Driven two-photon Jaynes–Cummings model with a Stark term: bounds on ⟨a†a⟩

A doublet (σz = ±1, σ₊ = σ₋† = |↑⟩⟨↓|) couples to an untruncated oscillator a. In units of a's quantum,
H = a†a + 0.25σz + 0.25σz a†a + 0.25(a²σ₊ + a†²σ₋) + (σ₊ + σ₋).
Enclose ⟨a†a⟩ in the lowest of the states that H connects to |0,↓⟩ (no quanta).

Bounds are rounded outwards (lower ones down, upper ones up), and pivots are rounded down. Widths come from the printed numbers.

a²σ₊ annihilates |0,↓⟩, and σ₊ and a†²σ₋ alternately generate |0,↓⟩, |0,↑⟩, |2,↓⟩, |2,↑⟩, |4,↓⟩, …. In this chain d(n) = ⟨n|H|n⟩ and β(n) = ⟨n−1|H|n⟩², counting sites from 0.
|2j,↓⟩: d(2j) = 2j − 0.25 − 0.25(2j) = 1.5j − 0.25, β(2j) = 0.0625(2j)(2j−1).
|2j,↑⟩: d(2j+1) = 2j + 0.25 + 0.25(2j) = 2.5j + 0.25, β(2j+1) = 1.
Thus d = −0.25, 0.25, 1.25, 2.75, 2.75, 5.25, 4.25, 7.75, … and β = 0, 1, 0.125, 1, 0.75, 1, 1.875, 1, ….

The lowest state is a trial state for H + εa†a, whose lowest level therefore obeys E(ε) ≤ E(0) + ε⟨a†a⟩. So E(0) is needed from above, and E(±ε) from below. The state ψ = (100, −80, 14, −4, 1) has Σψ² = 16613 and Σdψ² = −2500 + 1600 + 245 + 44 + 2.75 = −608.25, and the links subtract 2(8000√1 + 1120√0.125 + 56√1 + 4√0.75) ≥ 16910.8, so ⟨H⟩ ≤ (−608.25 − 16910.8)/16613 ≤ −1.0545. Its own value of a†a, (392 + 32 + 4)/16613 ≈ 0.0258, is no bound.

For ε = 0.05, d(2j) = 1.6j − 0.25 and d(2j+1) = 2.6j + 0.25. For any weight q > 0, a link can lower the energy by at most qψ(n)² + (β/q)ψ(n−1)², by a completed square. So H ≥ diag R, with R(n) = d(n) − q(n) − β(n+1)/q(n+1) and q(0) = 0. The weights q(2j) = 0.625(2j) and q(2j+1) = 3.2 give
R(2j) = 1.6j − 0.25 − 0.625(2j) − 0.3125 = 0.35j − 0.5625,
R(2j+1) = 2.6j + 0.25 − 3.2 − 0.1(2j+1) = 2.4j − 3.05.
Beyond site 4, R(n) ≥ R(6) = 0.4875 ≥ x = −1.0535, so there the pivots of H − x, eliminated inwards by p(n) = d(n) − x − β(n+1)/p(n+1), are at least q(n). From q(5) = 3.2, rounding down:
p(4): 4.0035 − 1/3.2 → 3.691
p(3): 3.9035 − 0.75/3.691 → 3.7003
p(2): 2.4035 − 1/3.7003 → 2.1332
p(1): 1.3035 − 0.125/2.1332 → 1.2449
p(0): 0.8035 − 1/1.2449 → 0.0002
All are positive, so E(0.05) ≥ −1.0535.

For ε = −0.05, d(2j) = 1.4j − 0.25 and d(2j+1) = 2.4j + 0.25. The same q gives R(2j) = 0.15j − 0.5625 and R(2j+1) = 2.2j − 3.05. Beyond site 4, R(n) ≥ R(6) = −0.1125 ≥ x = −1.0561, and from q(5) = 3.2:
p(4): 3.6061 − 1/3.2 → 3.2936
p(3): 3.7061 − 0.75/3.2936 → 3.4783
p(2): 2.2061 − 1/3.4783 → 1.9186
p(1): 1.3061 − 0.125/1.9186 → 1.2409
p(0): 0.8061 − 1/1.2409 → 0.0002
So E(−0.05) ≥ −1.0561.

Hence ⟨a†a⟩ ≥ (−1.0535 + 1.0545)/0.05 = 0.02 and ⟨a†a⟩ ≤ (−1.0545 + 1.0561)/0.05 = 0.032. With more digits in the energies, and ⟨a†a⟩ ≈ 0.0256 as the scale:
last site kept | ε | lower | upper | width/⟨a†a⟩
2 | ±0.1 | −0.011 | 0.061 | 2.8
2 | ±0.01 | −0.31 | 0.36 | 26
2 | ±0.001 | −3.29 | 3.33 | 259
4 | ±0.1 | 0.0229 | 0.0292 | 0.25
4 | ±0.01 | 0.0237 | 0.0276 | 0.15
4 | ±0.001 | 0.009 | 0.042 | 1.3
8 | ±0.1 | 0.0230 | 0.0290 | 0.23
8 | ±0.01 | 0.02536 | 0.02595 | 0.023
8 | ±0.001 | 0.025620 | 0.025679 | 0.0023

The curvature −E″(0) ≈ 0.058 adds about 0.058|ε| to the width at small ε, while errors in the energies are divided by |ε|. From the row with last site 8 and ε = ±0.001, 0.025620 ≤ ⟨a†a⟩ ≤ 0.025679.